Order of two Bloch levels at Γ in an orthorhombic lattice with space group Pnnm

A particle in the infinite continuum has H = −∇² + V, with

V = −0.4 C₁ + 0.5 C₂ + 0.5 C₃
C₁ = cos x cos z
C₂ = cos y cos z
C₃ = sin x sin y cos z

The coordinates are the phases bᵢ·r of the cell's reciprocal basis, so ∇² = ∂x² + 1.5∂y² + 0.5∂z², with energies in units of ħ²b₁²/2m. Reciprocal vectors G = (h, j, l) have integer entries, and |G|² = h² + 1.5j² + 0.5l².

At Bloch vector k = (0, 0, 0), sector A is even under (x, y, z) → (x, y, −z), and odd under (−x + π, y + π, z + π) and (x + π, −y + π, z + π). Sector B is even under (x + π, −y + π, −z + π), and odd under (−x + π, y + π, z + π) and (x, y, −z). Bound their lowest levels, E_A and E_B, and Δ = E_B − E_A.

Bounds are rounded outwards (lower ones down, upper ones up). Percentages, and bounds on Δ for this V, come from the printed numbers.

Term by term V ≥ −(0.4×1 + 0.5×1 + 0.5×1) = −1.4, and subdividing the cell proves V ≥ v = −0.906.

Sector A has symmetrized waves of kinetic energy 0.5, 1, 1.5, …, of which ten are needed.

function | kinetic energy t | mean square
f₁ = cos z | 0.5 | 1/2
f₂ = cos x | 1 | 1/2
f₃ = cos y | 1.5 | 1/2
f₄ = sin x sin y | 2.5 | 1/4
f₅ = cos x cos y cos z | 3 | 1/8
f₆ = cos x cos 2z | 3 | 1/4
f₇ = cos y cos 2z | 3.5 | 1/4
f₈ = cos 2x cos z | 4.5 | 1/4
f₉ = sin x sin y cos 2z | 4.5 | 1/8
f₁₀ = sin 2x sin y cos z | 6 | 1/8

C₁f₁ = (1/2) f₂ + (1/2) f₆
C₂f₁ = (1/2) f₃ + (1/2) f₇
C₃f₁ = (1/2) f₄ + (1/2) f₉
Vf₁ = −0.2 f₂ + 0.25 f₃ + 0.25 f₄ − 0.2 f₆ + 0.25 f₇ + 0.25 f₉
C₁f₂ = (1/2) f₁ + (1/2) f₈
C₂f₂ = f₅
C₃f₂ = (1/2) f₁₀
Vf₂ = −0.2 f₁ + 0.5 f₅ − 0.2 f₈ + 0.25 f₁₀

So f₁ has energy θ = 0.5, and squared couplings (after normalization) w₂ = 0.2² = 0.04, w₃ = 0.25² = 0.0625, w₄ = 0.25²/2 = 0.03125, w₆ = 0.2²/2 = 0.02, w₇ = 0.25²/2 = 0.03125 and w₉ = 0.25²/4 = 0.015625. Orthogonal to f₁ and f₂, H ≥ t + v ≥ 1.5 − 0.906 = 0.594. So E = 0.224 is a lower bound if the Schur complement of H − E on f₁ and f₂ is nonnegative. Each other function lowers that by at most the product of its couplings over t + v − E, which leaves 1/2 × [[a, b], [b, c]], with
a = 0.276 − 0.0625/0.37 − 0.03125/1.37 − 0.02/1.87 − 0.03125/2.37 − 0.015625/3.37 ≥ 0.0557
c = 0.776 − 0.0625/1.87 − 0.02/3.37 − 0.015625/4.87 ≥ 0.7334
b = −0.2
As a > 0 and ac ≥ b², E_A ≥ 0.224. From above, f₁ + u f₂ has energy (0.5 − 0.4 u + u²)/(1 + u²), and u = 0.35 gives E_A ≤ 0.430.

Sector B starts at t = 0.5, 3, 3, …, of which eleven are needed.

function | t | mean square
g₁ = sin z | 0.5 | 1/2
g₂ = cos x cos y sin z | 3 | 1/8
g₃ = cos x sin 2z | 3 | 1/4
g₄ = cos y sin 2z | 3.5 | 1/4
g₅ = sin x sin y sin 2z | 4.5 | 1/8
g₆ = sin 3z | 4.5 | 1/2
g₇ = cos 2y sin z | 6.5 | 1/4
g₈ = cos x cos y sin 3z | 7 | 1/8
g₉ = sin x sin 2y sin z | 7.5 | 1/8
g₁₀ = cos 2y sin 3z | 10.5 | 1/4
g₁₁ = sin x sin 2y sin 3z | 11.5 | 1/8

C₁g₁ = (1/2) g₃
C₂g₁ = (1/2) g₄
C₃g₁ = (1/2) g₅
Vg₁ = −0.2 g₃ + 0.25 g₄ + 0.25 g₅
C₁g₄ = (1/2) g₂ + (1/2) g₈
C₂g₄ = (1/4) g₁ + (1/4) g₆ + (1/4) g₇ + (1/4) g₁₀
C₃g₄ = (1/4) g₉ + (1/4) g₁₁
Vg₄ = 0.125 g₁ − 0.2 g₂ + 0.125 g₆ + 0.125 g₇ − 0.2 g₈ + 0.125 g₉ + 0.125 g₁₀ + 0.125 g₁₁

Here θ = 0.5, and w₃ = 0.2²/2 = 0.02, w₄ = 0.25²/2 = 0.03125 and w₅ = 0.25²/4 = 0.015625. Keeping g₁ and g₄, with E = 0.4722 below 3 − 0.906:
a = 0.0278 − 0.02/1.6218 − 0.015625/3.1218 ≥ 0.01046
c = 1.5139 − 0.01/1.6218 − 0.015625/3.1218 − 0.0078125/5.1218 − 0.01/5.6218 − (1/256)/6.1218 − 0.0078125/9.1218 − (1/256)/10.1218 ≥ 1.49754
b = 0.125
As a > 0 and ac ≥ b², E_B ≥ 0.4722. From above, g₁ + u g₄ has energy (0.5 + 0.25 u + 1.75 u²)/(1 + 0.5 u²), and u = −0.083 gives E_B ≤ 0.4897.

So far 0.0422 ≤ Δ ≤ 0.2657, which already puts A lower. Now let P project on a sector's n functions of least kinetic energy, listed above or not. Ritz's upper bound ignores the rest. Schur's lower bound keeps the couplings to them, but lowers V to −0.906 among them. Aronszajn's lowers W = V + 0.906 ≥ 0 to WP(PWP)⁻¹PW, and also bounds the second level, which Temple's inequality needs.

sector | n | Ritz (upper) | Schur | Aronszajn | Temple | (upper − best lower)/splitting | time
A | 1 | 0.50 | −0.02 | 0.04 | no bound | 336% | 5 ms
A | 3 | 0.380 | 0.323 | 0.328 | 0.212 | 38% | 5 ms
A | 7 | 0.3454 | 0.3394 | 0.3395 | 0.3132 | 4.3% | 5 ms
A | 17 | 0.340613 | 0.340570 | 0.340571 | 0.340050 | 0.031% | 8 ms
A | 38 | 0.34057462 | 0.34057427 | 0.34057428 | 0.34056710 | 0.00025% | 9 ms
B | 1 | 0.500 | 0.468 | 0.469 | 0.458 | 23% | 3 ms
B | 3 | 0.492 | 0.472 | 0.472 | 0.469 | 15% | 3 ms
B | 7 | 0.47759 | 0.47747 | 0.47747 | 0.47728 | 0.088% | 3 ms
B | 16 | 0.477508 | 0.477488 | 0.477488 | 0.477429 | 0.015% | 3 ms
B | 37 | 0.47749010 | 0.47749007 | 0.47749007 | 0.47748998 | 2.2×10⁻⁵% | 5 ms

Hence 0.13691545 ≤ Δ ≤ 0.13691582, and A is lower. Among all the levels at this k (uncertified), E_A is band 2 and E_B is band 3.

First-order perturbation theory gives Δ = 0, missing the splitting. Second order gives 0.5 − 0.04/0.5 − 0.0625/1 − 0.03125/2 − 0.02/2.5 − 0.03125/3 − 0.015625/4 ≈ 0.31955 for A, which is provably too low, by about 15% of |Δ|. For B it gives 0.5 − 0.02/2.5 − 0.03125/3 − 0.015625/4 ≈ 0.47768, which is provably too high, by about 0.14% of |Δ|.

By Hellmann–Feynman, ⟨C⟩ is a level's slope in that term's amplitude. Every term has mean 0 in f₁ and g₁. The means in the converged states are uncertified, and the last column is proved.

term | mean in state A | in state B | Δ without the term
C₁ | 0.33 | 0.04 | [0.0727, 0.0728]
C₂ | −0.25 | −0.04 | [0.0829, 0.0830]
C₃ | −0.06 | −0.02 | [0.124, 0.125]